Is Seidl's plan optimal for two particles with a Lorentzian repulsion?

On a continuous line, the unit cells from x = 0 to 12 have constant densities ρ = A 0.05, B 0.05, C 0.05, D 0.05, E 0.05, F 0.1, G 0.15, H 0.2, J 0.35, K 0.35, L 0.4, M 0.2. Pairs at distance d repel with w = 169/(d² + 169). V is the least mean repulsion of any plan, a joint distribution of the 2 positions with density ρ.

Bounds on V are rounded outwards (lower ones down, upper ones up), and percentages come from the printed numbers. Numbers after “at least” are rounded down, and those after “within” up, as is the constant κ.

With ∫xρ = 16.45 and ∫x²ρ ≈ 150.27, the mean d² of a pair is at most 2(150.27 − 270.6/2) ≈ 29.9, which would need a fixed centre of mass. As w is falling and convex in d², V ≥ 0.849.

The running totals of ρ are 0.05, 0.1, 0.15, 0.2, 0.25, 0.35, 0.5, 0.7, 1.05, 1.4, 1.8, 2. Seidl's plan puts particles where they reach t and t + 1, for t uniform in (0, 1), moving linearly through
t | positions | repulsion, at the unrounded positions
0 | 0, 8.86 | 0.683
0.05 | 1, 9 | 0.725
0.1 | 2, 9.14 | 0.768
0.15 | 3, 9.29 | 0.811
0.2 | 4, 9.43 | 0.852
0.25 | 5, 9.57 | 0.890
0.35 | 6, 9.86 | 0.919
0.4 | 6.33, 10 | 0.926
0.5 | 7, 10.25 | 0.941
0.7 | 8, 10.75 | 0.957
0.8 | 8.29, 11 | 0.958
1 | 8.86, 12 | 0.945
Integrating over t gives V ≤ 0.9030836. The plan would be optimal if w were convex in d, but w is concave below d ≈ 7.51. The tangent at d = 13 stays under w down to 0, and using it on that stretch makes w convex and gives V ≥ 0.8425824. The two differ because neighbours come within 2.72.

A plan on cell centres becomes a continuous one, with the same distances, when all particles slide together across their cells. This one gives V ≤ 0.8870:
probability | cells | d | repulsion, rounded
0.05 | AL | 10 | 0.6283
0.05 | BM | 10 | 0.6283
0.05 | CM | 9 | 0.6760
0.05 | DM | 8 | 0.7253
0.05 | EM | 7 | 0.7752
0.1 | FL | 5 | 0.8711
0.15 | GL | 4 | 0.9135
0.1 | HK | 2 | 0.9769
0.1 | HL | 3 | 0.9494
0.05 | JJ | 0 | 1.0000
0.25 | JK | 1 | 0.9941

For a lower bound, take any plan and round each coordinate up or down at random, independently and without bias, to a mesh of spacing h. That adds a variance of h²/6 on average, so if w″ ≤ κ the repulsion rises by at most κh²/6 for each pair. Here w″ peaks at d² = 169, and κ = 0.00296 suffices. Whatever the plan, each cell's weight goes equally to its ends, giving node occupations m. So for any potential u on the nodes, the rounded plan costs at least the mesh bound, Σmu + min(repulsion − Σu), minimized over all their configurations. For h = 1, with an optimal u rounded:
x = 0, 1, 2, 3, 4, 5, 6, 7, 8, 9, 10, 11, 12: m = 0.025, 0.05, 0.05, 0.05, 0.05, 0.075, 0.125, 0.175, 0.275, 0.35, 0.375, 0.3, 0.1; u = 0, 0.0455, 0.0932, 0.1424, 0.1917, 0.2416, 0.2884, 0.3243, 0.3517, 0.3576, 0.3404, 0.298, 0.2488
Rounded down, Σmu is 0.59837 and the minimum is 0.28471, with particles at 6 and 10.

Finer meshes, with upper bounds from sliding plans across cells of side h (the best of which stands for V in gap/V), give
h | nodes | mesh bound | κh²/6, rounded up | V ≥ | V ≤ | gap/V | time
1 | 13 | 0.8830 | 0.0005 | 0.8825 | 0.8870 | 0.51% | 0.03 s
1/2 | 25 | 0.88446 | 0.00013 | 0.88433 | 0.88537 | 0.12% | 0.01 s
1/4 | 49 | 0.884746 | 0.000031 | 0.884715 | 0.884974 | 0.029% | 0.02 s
1/8 | 97 | 0.884834 | 0.000008 | 0.884826 | 0.884891 | 0.0073% | 0.03 s
1/16 | 193 | 0.8848540 | 0.0000020 | 0.8848520 | 0.8848683 | 0.0018% | 0.09 s
1/32 | 385 | 0.8848585 | 0.0000005 | 0.8848580 | 0.8848622 | 0.00047% | 0.3 s

In the finest mesh plan, particles can coincide, and the centre of mass has variance 0.82, against 2.6 in Seidl's. A particle's mean distance to its nearest neighbour, by its cell, is (uncertified)
cell | A | B | C | D | E | F | G | H | J | K | L | M
Seidl's plan | 8.43 | 7.57 | 6.71 | 5.86 | 5.00 | 4.21 | 3.56 | 3.00 | 3.66 | 5.33 | 3.05 | 2.93
mesh plan | 10.30 | 9.53 | 8.85 | 8.18 | 7.32 | 5.38 | 3.94 | 2.49 | 0.76 | 1.32 | 5.03 | 8.07

The best of these bounds are 0.8848580 ≤ V ≤ 0.8848622, so Seidl's plan is too high by at least 2.0%. Changing the range in w = s/(d² + s), and taking the better of the mesh h = 1/16 and the bounds from Seidl's plan:
s | V ≥ | V ≤ | Seidl's plan | which is
16 | 0.526197 | 0.526269 | 0.526460 | too high by at least 0.036%
64 | 0.77620 | 0.77624 | 0.79265 | too high by at least 2.1%
441 | 0.9469 | 0.9470 | 0.9588 | too high by at least 1.2%
1521 | 0.98293 | 0.98294 | 0.98741 | too high by at least 0.45%